A trapped atom with Weyl spin–orbit coupling

A spin-½ particle in three continuum dimensions has H = ½p² + ½r² + 1.5σ·p, with Pauli matrices σ and ħ = m = 1. Enclose E, the third level of total angular momentum J = 5/2.

Bounds, including intermediate ones, are rounded outwards (lower ones down, upper ones up). Relative gaps and percentages come from the printed numbers.

The oscillator states (n, ℓ) in this sector have ℓ = 2 or 3, and energy 2n + ℓ + 3/2. The term in σ·p joins (n, 2) to (n, 3), with the squared element 2.25(n + 7/2), and (n, 3) to (n + 1, 2), with 2.25(n + 1). The sector is a chain with energies aᵢ and bonds bᵢ from i to i + 1:
i | n, ℓ | aᵢ | bᵢ²
0 | 0, 2 | 3.5 | 7.875
1 | 0, 3 | 4.5 | 2.25
2 | 1, 2 | 5.5 | 81/8
3 | 1, 3 | 6.5 | 4.5
4 | 2, 2 | 7.5 | 99/8
5 | 2, 3 | 8.5 | 6.75
6 | 3, 2 | 9.5 | 14.625
7 | 3, 3 | 10.5 | 9
8 | 4, 2 | 11.5 | 16.875
9 | 4, 3 | 12.5 | 11.25
10 | 5, 2 | 13.5 | 19.125
11 | 5, 3 | 14.5 | 13.5
12 | 6, 2 | 15.5 | 21.375
13 | 6, 3 | 16.5 | 15.75

Cutting the chain gives upper bounds. For lower bounds, Cauchy–Schwarz trades each bond b of the tail for shifts −w and −b²/w of its two sites. If the tail then stays above ε, there are at most as many levels below ε as negative pivots dᵢ = aᵢ − ε − bᵢ²/dᵢ₊₁.

Keep 6 sites, with w alternating between 2.9 and 3.6 from b₅ on. Site 6 becomes 9.5 − 3.6 − 6.75/2.9 ≥ 3.5, and site 7 becomes 10.5 − 2.9 − 14.625/3.6 ≥ 3.5. Every two sites these rise by 1.2 and 1.4. At ε = 3.5:
  d₅ = 5 − 2.9 ≈ 2.10
  d₄ = 4 − (99/8)/2.10 ≈ −1.893
  d₃ = 3 + 4.5/1.893 ≈ 5.377
  d₂ = 2 − (81/8)/5.377 ≈ 0.117
  d₁ = 1 − 2.25/0.117 ≈ −18.2
  d₀ = 0 + 7.875/18.2 ≈ 0.43
With two negative pivots, E ≥ 3.5. The plain cut at ε = 4.7 has
  d₅ = 3.8
  d₄ = 2.8 − (99/8)/3.80 ≈ −0.45658
  d₃ = 1.8 + 4.5/0.45658 ≈ 11.656
  d₂ = 0.8 − (81/8)/11.656 ≈ −0.0687
  d₁ = −0.2 + 2.25/0.0687 ≈ 32.6
  d₀ = −1.2 − 7.875/32.6 ≈ −1.4
With three negative pivots, E ≤ 4.7.

Keep 12 sites, with w alternating between 1.4 and 1.9 from b₁₁ on. Site 12 becomes 15.5 − 1.9 − 13.5/1.4 ≥ 3.95714, and site 13 becomes 16.5 − 1.4 − 21.375/1.9 ≥ 3.85000. Every two sites these rise by 0.39 and 0.82. At ε = 3.74757:
  d₁₁ = 10.75243 − 1.4 ≈ 9.35243
  d₁₀ = 9.75243 − 19.125/9.35243 ≈ 7.707507
  d₉ = 8.75243 − 11.25/7.707507 ≈ 7.292814
  d₈ = 7.75243 − 16.875/7.292814 ≈ 5.4385084
  d₇ = 6.75243 − 9/5.4385084 ≈ 5.0975645
  d₆ = 5.75243 − 14.625/5.0975645 ≈ 2.8834128
  d₅ = 4.75243 − 6.75/2.8834128 ≈ 2.4114541
  d₄ = 3.75243 − (99/8)/2.4114541 ≈ −1.3793285
  d₃ = 2.75243 + 4.5/1.3793285 ≈ 6.01488706
  d₂ = 1.75243 − (81/8)/6.01488706 ≈ 0.069106623
  d₁ = 0.75243 − 2.25/0.069106623 ≈ −31.80595
  d₀ = −0.24757 + 7.875/31.80595 ≈ 0.000025
With two negative pivots, E ≥ 3.74757. The plain cut at ε = 3.74810 has
  d₁₁ = 10.7519
  d₁₀ = 9.7519 − 19.125/10.7519 ≈ 7.97314462
  d₉ = 8.7519 − 11.25/7.97314462 ≈ 7.34091343
  d₈ = 7.7519 − 16.875/7.34091343 ≈ 5.45313975
  d₇ = 6.7519 − 9/5.45313975 ≈ 5.10147466
  d₆ = 5.7519 − 14.625/5.10147466 ≈ 2.88508188
  d₅ = 4.7519 − 6.75/2.88508188 ≈ 2.41227836
  d₄ = 3.7519 − (99/8)/2.41227836 ≈ −1.37810498
  d₃ = 2.7519 + 4.5/1.37810498 ≈ 6.0172536
  d₂ = 1.7519 − (81/8)/6.0172536 ≈ 0.0692387
  d₁ = 0.7519 − 2.25/0.0692387 ≈ −31.7444
  d₀ = −0.2481 + 7.875/31.7444 ≈ −0.000025
With three negative pivots, E ≤ 3.74810.

In exact arithmetic, with gaps relative to the oscillator energy 1:
sites | first w | lower | upper | relative gap | seconds
3 | 3.5 | 1.6 | 7.6 | 6.0 | 0.03
4 | 2.3 | 2.3 | 6.9 | 4.6 | 0.03
5 | 3.7 | 2.8 | 6.3 | 3.5 | 0.03
6 | 2.9 | 3.5 | 4.7 | 1.2 | 0.04
8 | 1.7 | 3.74 | 3.89 | 0.15 | 0.04
10 | 1.5 | 3.747 | 3.760 | 0.013 | 0.04
12 | 1.4 | 3.74757 | 3.74810 | 5.3e-4 | 0.03
15 | 1.8 | 3.7475865 | 3.7475883 | 1.8e-6 | 0.04
18 | 1.3 | 3.7475865873 | 3.7475865891 | 1.8e-9 | 0.04

The eigenstate's weights on sites 0 to 11 are about 0.0480, 3.7e-4, 0.1759, 0.0492, 0.1164, 0.2478, 0.2012, 0.1132, 0.0344, 0.0109, 0.0021 and 4.5e-4 (uncertified). Second-order perturbation theory from site 2 gives 5.5 + 2.25/1 − (81/8)/1 ≈ −2.375, which is below the best lower bound by 612% of 1.

The lowest level at four values of J:
J | without σ·p | lower | upper
1/2 | 1.5 | −0.31786 | −0.31785
3/2 | 2.5 | 0.18053 | 0.18054
5/2 | 3.5 | 0.76552 | 0.76553
7/2 | 4.5 | 1.40324 | 1.40325
Of these, J = 1/2 is the lowest.